Density-matrix bounds for phosphaethyne (HCP) as P–C–H bends, (8e, 8o)

The model geometry is linear, with these bond lengths in Å: C–P 1.54; C–H 1.08. From there the angle P–C–H is set to θ = 90°, 105°, 120°, 135°, 150°, 165° and 180°. At each point H is the Coulomb Hamiltonian of 8 electrons in the 8 natural orbitals of a ¹A′ CASSCF/cc-pVDZ solution, with 7 inner orbitals (6 a′, 1 a″) kept full. This finite model is defined by its integrals in double precision, and its lower bounds say nothing about the continuum.

Orbitals at 165° (Cs labels; main atomic weights):
1 (a′): σ(C–H); C 2s 40%, H 1s 37%
2 (a′): σ(C–P); P 3p 41%, C 2p 40%
3 (a″): π(C–P); P 3p 50%, C 2p 49%
4 (a′): in-plane π(C–P); C 2p 49%, P 3p 49%
5 (a′): in-plane π*(C–P); P 3p 49%, C 2p 48%
6 (a″): π*(C–P); C 2p 49%, P 3p 49%
7 (a′): σ*(C–P, C–H); C 2s 41%, P 3p 30%
8 (a′): σ*(C–P, C–H); C 2p 38%, H 1s 38%

E(θ) is H's lowest singlet eigenvalue, in millihartree (mEh) from −379.121 hartree. The correlation energy will mean its depth below the restricted Hartree–Fock solution of H that is reached from Φ, the closed-shell determinant of these orbitals with most weight in that state. How do the lower bounds hold up along this path, and do MP2 or coupled cluster fall below them?

Energy bounds are rounded outwards (lower ones down, upper ones up), and MP2, CCSD and CCSD(T) energies towards E. The bounds' gaps, and the percentages that follow, come from the printed numbers.

⟨H⟩ is linear in the one- and two-electron density matrices (the moments), so its minimum under conditions that every state obeys is a lower bound, here certified in interval arithmetic. The minimizing moments are called the optimum. With annihilators a, occupations n = a†a and their total N, ⟨B†B⟩ ≥ 0 for any linear combination B of monomials aa (D), a†a† (Q) or a†a (G). For aaa (T1) or a†aa (T2), the three-electron terms cancel in ⟨B†B + BB†⟩ ≥ 0. The moments are spin-invariant, and obey the sum rules ⟨X(N − 8)⟩ = ⟨XS_z⟩ = 0 for X = 1 or a†a.

Full CI gives the trial state Ψ (¹A′), which is numerically exact, so the gaps below are the lower bounds' own slack.
θ | natural occupations | weight of Φ | correlation energy | E ≤
90° | 1.98 1.97 1.93 1.90 0.10 0.08 0.03 0.02 | 0.90 | 126 | −51.404
105° | 1.98 1.97 1.92 1.89 0.11 0.08 0.02 0.02 | 0.89 | 132 | −75.152
120° | 1.98 1.97 1.92 1.89 0.11 0.08 0.02 0.02 | 0.89 | 133 | −94.971
135° | 1.98 1.97 1.92 1.90 0.10 0.08 0.02 0.02 | 0.90 | 131 | −110.238
150° | 1.98 1.98 1.92 1.91 0.09 0.08 0.02 0.02 | 0.90 | 129 | −121.071
165° | 1.98 1.98 1.92 1.92 0.08 0.08 0.03 0.02 | 0.90 | 128 | −127.572
180° | 1.98 1.98 1.92 1.92 0.08 0.08 0.03 0.02 | 0.91 | 127 | −129.744

Lower bounds, with each gap as a share of the correlation energy:
θ | DQ | DQG | DQG+T1 | DQG+T1+T2
90° | −837 (623%) | −71.31 (16%) | −58.59 (5.7%) | −52.426 (0.81%)
105° | −836 (576%) | −93.98 (14%) | −81.97 (5.2%) | −76.238 (0.82%)
120° | −832 (554%) | −112.98 (14%) | −101.40 (4.8%) | −96.061 (0.82%)
135° | −832 (551%) | −127.64 (13%) | −116.33 (4.7%) | −111.303 (0.81%)
150° | −834 (553%) | −138.03 (13%) | −126.91 (4.5%) | −122.098 (0.80%)
165° | −837 (554%) | −144.24 (13%) | −133.26 (4.4%) | −128.567 (0.78%)
180° | −838 (558%) | −146.31 (13%) | −135.37 (4.4%) | −130.727 (0.77%)
mean seconds | 0.4 | 0.7 | 1.6 | 11

Next is the DQG optimum, uncertified. An eigenvalue is the least value of a condition's mean square over B with coefficients of norm 1 (– if above −10⁻⁵).
θ | DQG gap | largest difference from Ψ's occupations | T1 eigenvalue | T2 eigenvalue | gap closed by T1
90° | 19.906 | 0.017 | −0.014 | −0.019 | 64%
105° | 18.828 | 0.018 | −0.013 | −0.018 | 64%
120° | 18.009 | 0.018 | −0.012 | −0.016 | 64%
135° | 17.402 | 0.016 | −0.011 | −0.015 | 65%
150° | 16.959 | 0.014 | −0.010 | −0.014 | 66%
165° | 16.668 | 0.012 | −0.0097 | −0.013 | 66%
180° | 16.566 | 0.012 | −0.0095 | −0.013 | 66%

At 90°, where the DQG gap is largest in mEh, Ψ has the leading weights |22220000⟩ 0.897, |22202000⟩ 0.027, |22111100⟩ 0.022 (digits are occupations of that point's natural orbitals, in order). The DQG optimum violates T2, for example on orbitals 3 [π(C–P)], 4 [in-plane π(C–P)] and 6 [π*(C–P)]. Take B₁ = a†₆↓a₆↑a₃↑ and B₂ = a†₄↓a₄↑a₃↑ (braces are anticommutators).
rounded mean of | Ψ | DQG
{B₁†, B₁} = n₃↑n₆↑(1−n₆↓) + (1−n₃↑)(1−n₆↑)n₆↓ = n₆↓ + n₃↑n₆↑ − n₃↑n₆↓ − n₆↑n₆↓ | 0.0063 | 0.0065
{B₂†, B₂} = n₃↑n₄↑(1−n₄↓) + (1−n₃↑)(1−n₄↑)n₄↓ | 0.0076 | 0.0012
{B₁†, B₂} = [n₃↑ + (1−n₃↑)]a†₄↓a†₆↑a₆↓a₄↑ = a†₄↓a†₆↑a₆↓a₄↑ | 0.0035 | 0.0070
In the last column the cross term's size exceeds the Cauchy–Schwarz limit √(0.0065×0.0012) = 0.0028. For B = B₁ − B₂, ⟨B†B + BB†⟩ = 0.0065 + 0.0012 − 2×0.0070 = −0.0063, against 0.0069 in Ψ. Alone, this 2×2 block gives E ≥ −71.23, closing 0.4% of the gap.

That optimum also violates T1, for example on orbitals 4 [in-plane π(C–P)], 5 [in-plane π*(C–P)] and 6 [π*(C–P)]. Take B₁ = a₆↓a₅↑a₄↑ and B₂ = a₆↑a₅↑a₄↓.
rounded mean of | Ψ | DQG
{B₁†, B₁} = n₄↑n₅↑n₆↓ + (1−n₄↑)(1−n₅↑)(1−n₆↓) = 1 − n₄↑ − n₅↑ − n₆↓ + n₄↑n₅↑ + n₄↑n₆↓ + n₅↑n₆↓ | 0.0061 | 0.0052
{B₂†, B₂} = n₄↓n₅↑n₆↑ + (1−n₄↓)(1−n₅↑)(1−n₆↑) | 0.0077 | 0.0012
{B₁†, B₂} = [n₅↑ + (1−n₅↑)]a†₄↑a†₆↓a₆↑a₄↓ = a†₄↑a†₆↓a₆↑a₄↓ | 0.0035 | 0.0070
In the last column the cross term's size exceeds the Cauchy–Schwarz limit √(0.0052×0.0012) = 0.0025. For B = B₁ − B₂, ⟨B†B + BB†⟩ = 0.0052 + 0.0012 − 2×0.0070 = −0.0076, against 0.0068 in Ψ. Alone, this 2×2 block gives E ≥ −71.25, closing 0.3% of the gap.

At 165°, Ψ has the leading weights |22220000⟩ 0.905, |22111100⟩ 0.021, |22202000⟩ 0.020. The DQG optimum violates T2, for example on orbitals 4 [in-plane π(C–P)], 5 [in-plane π*(C–P)] and 6 [π*(C–P)]. Take B₁ = a†₆↑a₅↑a₄↑ and B₂ = a†₆↓a₅↑a₄↓.
rounded mean of | Ψ | DQG
{B₁†, B₁} = n₄↑n₅↑(1−n₆↑) + (1−n₄↑)(1−n₅↑)n₆↑ = n₆↑ + n₄↑n₅↑ − n₄↑n₆↑ − n₅↑n₆↑ | 0.0055 | 0.0043
{B₂†, B₂} = n₄↓n₅↑(1−n₆↓) + (1−n₄↓)(1−n₅↑)n₆↓ | 0.0096 | 0.0042
{B₁†, B₂} = −[n₅↑ + (1−n₅↑)]a†₄↑a†₆↓a₆↑a₄↓ = −a†₄↑a†₆↓a₆↑a₄↓ | −0.0035 | −0.0068
In the last column the cross term's size exceeds the Cauchy–Schwarz limit √(0.0043×0.0042) = 0.0042. For B = B₁ + B₂, ⟨B†B + BB†⟩ = 0.0043 + 0.0042 − 2×0.0068 = −0.0051, against 0.0081 in Ψ. Alone, this 2×2 block gives E ≥ −144.19, closing 0.3% of the gap.

That optimum also violates T1, for example on orbitals 1 [σ(C–H)], 6 [π*(C–P)] and 7, 8 [σ*(C–P, C–H)]. Take B₁ = a₇↑a₆↑a₁↓ and B₂ = a₈↑a₆↑a₁↓.
rounded mean of | Ψ | DQG
{B₁†, B₁} = n₁↓n₆↑n₇↑ + (1−n₁↓)(1−n₆↑)(1−n₇↑) = 1 − n₁↓ − n₆↑ − n₇↑ + n₁↓n₆↑ + n₁↓n₇↑ + n₆↑n₇↑ | 0.0066 | 0.0031
{B₂†, B₂} = n₁↓n₆↑n₈↑ + (1−n₁↓)(1−n₆↑)(1−n₈↑) | 0.0059 | 0.0011
{B₁†, B₂} = [n₁↓n₆↑ − (1−n₁↓)(1−n₆↑)]a†₇↑a₈↑ = −(1 − n₁↓ − n₆↑)a†₇↑a₈↑ | −0.0038 | −0.0036
In the last column the cross term's size exceeds the Cauchy–Schwarz limit √(0.0031×0.0011) = 0.0018. For B = B₁ + B₂, ⟨B†B + BB†⟩ = 0.0031 + 0.0011 − 2×0.0036 = −0.0030, against 0.0049 in Ψ. Alone, this 2×2 block gives E ≥ −144.20, closing 0.2% of the gap.

At 180°, Ψ has the leading weights |22220000⟩ 0.906, |22111100⟩ 0.021, |22022000⟩ 0.019. The DQG optimum violates T1, for example on orbitals 1 [σ(C–H)], 2 [σ(C–P)] and 7, 8 [σ*(C–P, C–H)]. Take B₁ = a₈↑a₇↑a₁↑ and B₂ = a₈↑a₇↑a₂↑.
rounded mean of | Ψ | DQG
{B₁†, B₁} = n₁↑n₇↑n₈↑ + (1−n₁↑)(1−n₇↑)(1−n₈↑) = 1 − n₁↑ − n₇↑ − n₈↑ + n₁↑n₇↑ + n₁↑n₈↑ + n₇↑n₈↑ | 0.0022 | 0.0033
{B₂†, B₂} = n₂↑n₇↑n₈↑ + (1−n₂↑)(1−n₇↑)(1−n₈↑) | 0.0016 | −0.0001
{B₁†, B₂} = [n₇↑n₈↑ − (1−n₇↑)(1−n₈↑)]a†₁↑a₂↑ = −(1 − n₇↑ − n₈↑)a†₁↑a₂↑ | 0.0014 | 0.0039
The last column's −0.0001 for B₂ is already impossible, and the cross term makes it worse. For B = B₁ − B₂, ⟨B†B + BB†⟩ = 0.0033 − 0.0001 − 2×0.0039 = −0.0046, against 0.0010 in Ψ. Alone, this 2×2 block, the better of two tried, gives E ≥ −145.69, closing 3.7% of the gap.

MP2, CCSD (iterated from the CISD amplitudes) and CCSD(T) are floating-point values for the same H, on the restricted Hartree–Fock solution that Φ relaxes to.
θ | HOMO–LUMO gap (hartree) | MP2 | CCSD | CCSD(T)
90° | 0.51 | −36.2 | −48.1 | −50.14
105° | 0.50 | −61.6 | −72.1 | −73.64
120° | 0.51 | −83.8 | −92.3 | −93.31
135° | 0.53 | −100.8 | −107.8 | −108.56
150° | 0.55 | −112.5 | −118.8 | −119.43
165° | 0.57 | −119.5 | −125.4 | −125.98
180° | 0.58 | −121.8 | −127.6 | −128.17
All the values shown lie above the upper bounds, and so above E.

One point's lower bound and another's upper bound enclose E(90°) − E(180°), which the trial energies put at 78.34.
conditions | at least | at most | width over that
DQG | −71.31 − (−129.744) = 58.434 | −51.404 − (−146.31) = 94.906 | 47%
DQG+T1 | −58.59 − (−129.744) = 71.154 | −51.404 − (−135.37) = 83.966 | 16%
DQG+T1+T2 | −52.426 − (−129.744) = 77.318 | −51.404 − (−130.727) = 79.323 | 2.6%
DQG+T1+T2 proves that 180° is the lowest of these points in this orbital space, whereas DQG+T1 cannot rule out 165°.